Three lower bounds compared for a quadratic-plus-quartic potential in four dimensions

(a) A particle in four dimensions has H = −∇² + V with V = 4r⁴ + 4r² (ħ²/2m = 1). E₀ is its lowest energy with angular momentum ℓ = 1. Bound E₀ by a solvable potential, by a factorization and by Temple's inequality.
(b) As in (a), with ℓ = 2.
(c) As in (a), with ℓ = 3.

Bounds are rounded outwards (lower ones down, upper ones up), and energy variances are rounded up. Gaps, percentages and ratios of misses come from the rounded numbers as printed.

(a) Writing ψ = rYf(r), with Y a spherical harmonic, makes f a radial function in 6 dimensions, with ∇²f = f″ + 5f′/r and weight r⁵.

The harmonic potential V₀ = 49r²/4 has levels eₙ = (7/2)(4n + 6). Since
  V − V₀ + 13/3 = 4r⁴ − 33r²/4 + 13/3 = 4(r² − 33/32)² + 61/768 ≥ 0
min–max gives E₀ ≥ 21 − 13/3 = 50/3.

For real W(r), integrating ‖f′ + Wf‖² by parts gives H = A†A + U, with A = d/dr + W and U = V + div W − W², where div W = W′ + 5W/r (it is enough to treat f that vanish near r = 0). As A†A ≥ 0, E₀ ≥ inf U, and a number lies under U if the difference can be written with no negative term. With W = br² + ar, U = (4 − b²)r⁴ − 2abr³ + (4 − a²)r² + 7br + 6a, and inf U is largest near a = 2.89 and b = 0.578. For W = r²/2 + 35r/12,
  div W = 7r/2 + 35/2 and W² = r⁴/4 + 35r³/12 + 1225r²/144
  U = 15r⁴/4 − 35r³/12 − 649r²/144 + 7r/2 + 35/2
  U − 69/4 = r(r − 19/20)²(15r/4 + 101/24) + (301/2880)(r − 3/2)² + 149r/9600 + 19/1280 ≥ 0
so E₀ ≥ 69/4 = 17.25.

Let E₁ be the next level in this sector. The harmonic potential V₀ = 16r² has levels eₙ = 4(4n + 6). Since
  V − V₀ + 9 = 4r⁴ − 12r² + 9 = 4(r² − 3/2)² ≥ 0
min–max gives E₁ ≥ 40 − 9 = 31. If E₁ ≥ ρ, then (H − E₀)(H − ρ) ≥ 0, so a state of mean energy η < ρ and variance σ² gives Temple's bounds η − σ²/(ρ − η) ≤ E₀ ≤ η.

For f = φ = e^(−7r²/4), (H − 21)f = (4r⁴ − 33r²/4)φ. Averaging over the normalized φ², ⟨rⁿ⁺²⟩/⟨rⁿ⟩ = (n + 6)/7, so ⟨r²⟩ = 6/7, ⟨r⁴⟩ = 48/49, ⟨r⁶⟩ = 480/343 and ⟨r⁸⟩ = 5760/2401. Then
  (f, (H − 21)f) = ⟨4r⁴ − 33r²/4⟩ = 192/49 − 99/14 = −309/98
  ‖(H − 21)f‖² = ⟨16r⁸ − 66r⁶ + 1089r⁴/16⟩ = 92160/2401 − 31680/343 + 3267/49 = 30483/2401
so η = 21 − 309/98 = 1749/98 and σ² = 30483/2401 − (309/98)² < 2.76. Thus E₀ ≥ 1749/98 − 2.76/(31 − 1749/98) > 17.637.

So 17.637 ≤ E₀ ≤ 17.847, a gap of 1.2% of the height above the bottom of the well. Numerically (uncertified) E₀ ≈ 17.7717. On the same scale the lower bounds 16.666, 17.250 and 17.637 miss it by 6.2%, 2.9% and 0.76%, and the upper by 0.42%. Here Temple's inequality comes 0.5217/0.1347 ≈ 3.9 times closer than the factorization.

(b) Writing ψ = r²Yf(r), with Y a spherical harmonic, makes f a radial function in 8 dimensions, with ∇²f = f″ + 7f′/r and weight r⁷.

The harmonic potential V₀ = 49r²/4 has levels eₙ = (7/2)(4n + 8). Since
  V − V₀ + 13/3 = 4r⁴ − 33r²/4 + 13/3 = 4(r² − 33/32)² + 61/768 ≥ 0
min–max gives E₀ ≥ 28 − 13/3 = 71/3.

For real W(r), integrating ‖f′ + Wf‖² by parts gives H = A†A + U, with A = d/dr + W and U = V + div W − W², where div W = W′ + 7W/r (it is enough to treat f that vanish near r = 0). With W = br² + ar, U = (4 − b²)r⁴ − 2abr³ + (4 − a²)r² + 9br + 8a, and inf U is largest near a = 3.05 and b = 0.595. For W = r²/2 + 25r/8,
  div W = 9r/2 + 25 and W² = r⁴/4 + 25r³/8 + 625r²/64
  U = 15r⁴/4 − 25r³/8 − 369r²/64 + 9r/2 + 25
  U − 5231/216 = (r − 13/12)²(15r²/4 + 5r + 2/3) + 11r/144 ≥ 0
so E₀ ≥ 5231/216 > 24.217.

The harmonic potential V₀ = 16r² has levels eₙ = 4(4n + 8). Since
  V − V₀ + 9 = 4r⁴ − 12r² + 9 = 4(r² − 3/2)² ≥ 0
min–max gives E₁ ≥ 48 − 9 = 39.

For f = φ = e^(−2r²), (H − 32)f = (4r⁴ − 12r²)φ. Averaging over the normalized φ², ⟨rⁿ⁺²⟩/⟨rⁿ⟩ = (n + 8)/8, so ⟨r²⟩ = 1, ⟨r⁴⟩ = 5/4, ⟨r⁶⟩ = 15/8 and ⟨r⁸⟩ = 105/32. Then
  (f, (H − 32)f) = ⟨4r⁴ − 12r²⟩ = 5 − 12 = −7
  ‖(H − 32)f‖² = ⟨16r⁸ − 96r⁶ + 144r⁴⟩ = 105/2 − 180 + 180 = 105/2
so η = 32 − 7 = 25 and σ² = 105/2 − 7² = 7/2. Thus E₀ ≥ 25 − (7/2)/(39 − 25) = 99/4 = 24.75.

So 24.750 ≤ E₀ ≤ 25.000, a gap of 1.0% of the height above the bottom of the well. Numerically (uncertified) E₀ ≈ 24.8690. On the same scale the lower bounds 23.666, 24.217 and 24.750 miss it by 4.8%, 2.6% and 0.48%, and the upper by 0.53%. Here Temple's inequality comes 0.652/0.119 ≈ 5.5 times closer than the factorization.

(c) Writing ψ = r³Yf(r), with Y a spherical harmonic, makes f a radial function in 10 dimensions, with ∇²f = f″ + 9f′/r and weight r⁹.

The harmonic potential V₀ = 121r²/9 has levels eₙ = (11/3)(4n + 10). Since
  V − V₀ + 28/5 = 4r⁴ − 85r²/9 + 28/5 = 4(r² − 85/72)² + 163/6480 ≥ 0
min–max gives E₀ ≥ 110/3 − 28/5 = 466/15.

For real W(r), integrating ‖f′ + Wf‖² by parts gives H = A†A + U, with A = d/dr + W and U = V + div W − W², where div W = W′ + 9W/r (it is enough to treat f that vanish near r = 0). With W = br² + ar, U = (4 − b²)r⁴ − 2abr³ + (4 − a²)r² + 11br + 10a, and inf U is largest near a = 3.19 and b = 0.607. For W = 3r²/5 + 16r/5,
  div W = 33r/5 + 32 and W² = 9r⁴/25 + 96r³/25 + 256r²/25
  U = 91r⁴/25 − 96r³/25 − 156r²/25 + 33r/5 + 32
  U − 159/5 = r(r − 6/5)²(91r/25 + 612/125) + (168/625)(r − 67/80)² + 5731/500000 ≥ 0
so E₀ ≥ 159/5 = 31.8.

The harmonic potential V₀ = 16r² has levels eₙ = 4(4n + 10). Since
  V − V₀ + 9 = 4r⁴ − 12r² + 9 = 4(r² − 3/2)² ≥ 0
min–max gives E₁ ≥ 56 − 9 = 47.

For f = (1 + 5r²/4)φ with φ = e^(−5r²/2), (H − 32)f = (5r⁶ − 89r⁴/4 + 53r²/2 − 7)φ. Averaging over the normalized φ², ⟨rⁿ⁺²⟩/⟨rⁿ⟩ = (n + 10)/10, so ⟨r²⟩ = 1, ⟨r⁴⟩ = 6/5, ⟨r⁶⟩ = 42/25, ⟨r⁸⟩ = 336/125, ⟨r¹⁰⟩ = 3024/625 and ⟨r¹²⟩ = 6048/625. Then
  ‖f‖² = ⟨25r⁴/16 + 5r²/2 + 1⟩ = 15/8 + 5/2 + 1 = 43/8
  (f, (H − 32)f) = ⟨25r⁸/4 − 365r⁶/16 + 87r⁴/8 + 71r²/4 − 7⟩ = 84/5 − 1533/40 + 261/20 + 71/4 − 7 = 91/40
  ‖(H − 32)f‖² = ⟨25r¹² − 445r¹⁰/2 + 12161r⁸/16 − 4997r⁶/4 + 4055r⁴/4 − 371r² + 49⟩ = 6048/25 − 134568/125 + 255381/125 − 104937/50 + 2433/2 − 371 + 49 = 523/125
so η = 32 + (91/40)/(43/8) = 6971/215 and σ² = (523/125)/(43/8) − (91/215)² < 0.6. Thus E₀ ≥ 6971/215 − 0.6/(47 − 6971/215) > 32.382.

So 32.382 ≤ E₀ ≤ 32.424, a gap of 0.13% of the height above the bottom of the well. Numerically (uncertified) E₀ ≈ 32.4041. On the same scale the lower bounds 31.066, 31.800 and 32.382 miss it by 4.1%, 1.9% and 0.068%, and the upper by 0.061%. Here Temple's inequality comes 0.6041/0.0221 ≈ 27 times closer than the factorization.